The ground-state spin of Ni₁₁ as a ring of 11 with second-neighbour bonds

All 11 sites are Ni²⁺ (s = 1). H = Σ J Sᵢ·Sⱼ over 22 bonds (model values, cm⁻¹):
J = 8 on 1–2, 1–11, 2–3, 3–4, 4–5, 5–6, 6–7, 7–8, 8–9, 9–10, 10–11
J = 4 on 1–3, 1–10, 2–4, 2–11, 3–5, 4–6, 5–7, 6–8, 7–9, 8–10, 9–11
Without diagonalizing, which total spin from 0 to 11 has the least energy E(S)? M is the total Sᶻ.

Bounds are rounded outwards (lower ones down, upper ones up). Differences and the percentage come from the printed bounds.

Lieb–Mattis fails on the loop 1–2–3–1, with its 3 antiferromagnetic bonds. A best collinear state turns 2, 4, 7, 10 down and frustrates 1–3, 1–11, 2–4, 3–5, 5–6, 6–8, 8–9, 9–11, for an energy −132 + 2×44 = −44 and |M| = 3. Others tie with it at |M| = 1. A matrix-product state certifies E(0) ≤ −100.58. Any sector with a lower bound above that is out.

Split H − 12M into solvable pieces and their symmetry images, whose minima add up to a lower bound. S(A) sums the spins on the sites A. M′ is a piece's own M:
  2 S(1,2,3)² − 4M′ is least at spin 0: 2×0 − 4×0 = 0 [11 images]
Bonds in several pieces get their full J: 2×4 = 8 on 1–2 (and bonds equivalent by symmetry). The pieces' fields total 3×4 = 12 on every site. Subtract the squares' s(s+1) terms, 132. The sum is −132, so at M = S, E(S) ≥ −132 + 12S. That reaches −100.58 at S ≈ 2.62, and excludes S ≥ 3.

A moment bound minimizes ⟨H⟩ requiring only ⟨O†O⟩ ≥ 0 for spin polynomials O of a given degree (at degree 3, scalars and vectors on connected sites), and that S² acts as S(S+1) in the moments used. Optimality adds two facts about a sector's lowest state: ⟨[H, Sᵢ·Sⱼ×Sₖ]⟩ = 0, and ⟨[O, [H, O]]⟩ ≥ 0 for O = Σ c Sᵢ·Sⱼ. Certified bounds on E(S) (costs are for S = 0), with a dash where one wasn't run:
S | multiplets | degree 1 (5 moments, <0.1 s) ≥ | degree 2 (95, 0.1 s) ≥ | + optimality (95, 0.2 s) ≥ | + degree 3 (629, 1 s) ≥ | trial ≤
0 | 1585 | −127.78 | −102.76 | −102.38 | −100.89 | −100.58
1 | 4213 | −124.55 | −99.58 | −99.08 | −97.32 | −94.89
2 | 5500 | −118.07 | −92.78 | – | – | –
The spins not listed are already excluded.

Degree 1 removes none; degree 2 removes S = 1 and 2. E(0) is enclosed to 0.31 cm⁻¹ (0.31% of 100.58). So the ground state has S = 0, and not the collinear 1 or 3. The lowest level of another spin lies between −97.32 + 100.58 = 3.26 and −94.89 + 100.89 = 6 cm⁻¹ higher.

Uncertified, symmetrized ⟨Sᵢ·Sⱼ⟩ at S = 0 in the last relaxation (trial state in brackets), for one bond of each symmetry class: −1.16 (−1.17) on 1–2, 0.02 (0.05) on 1–3.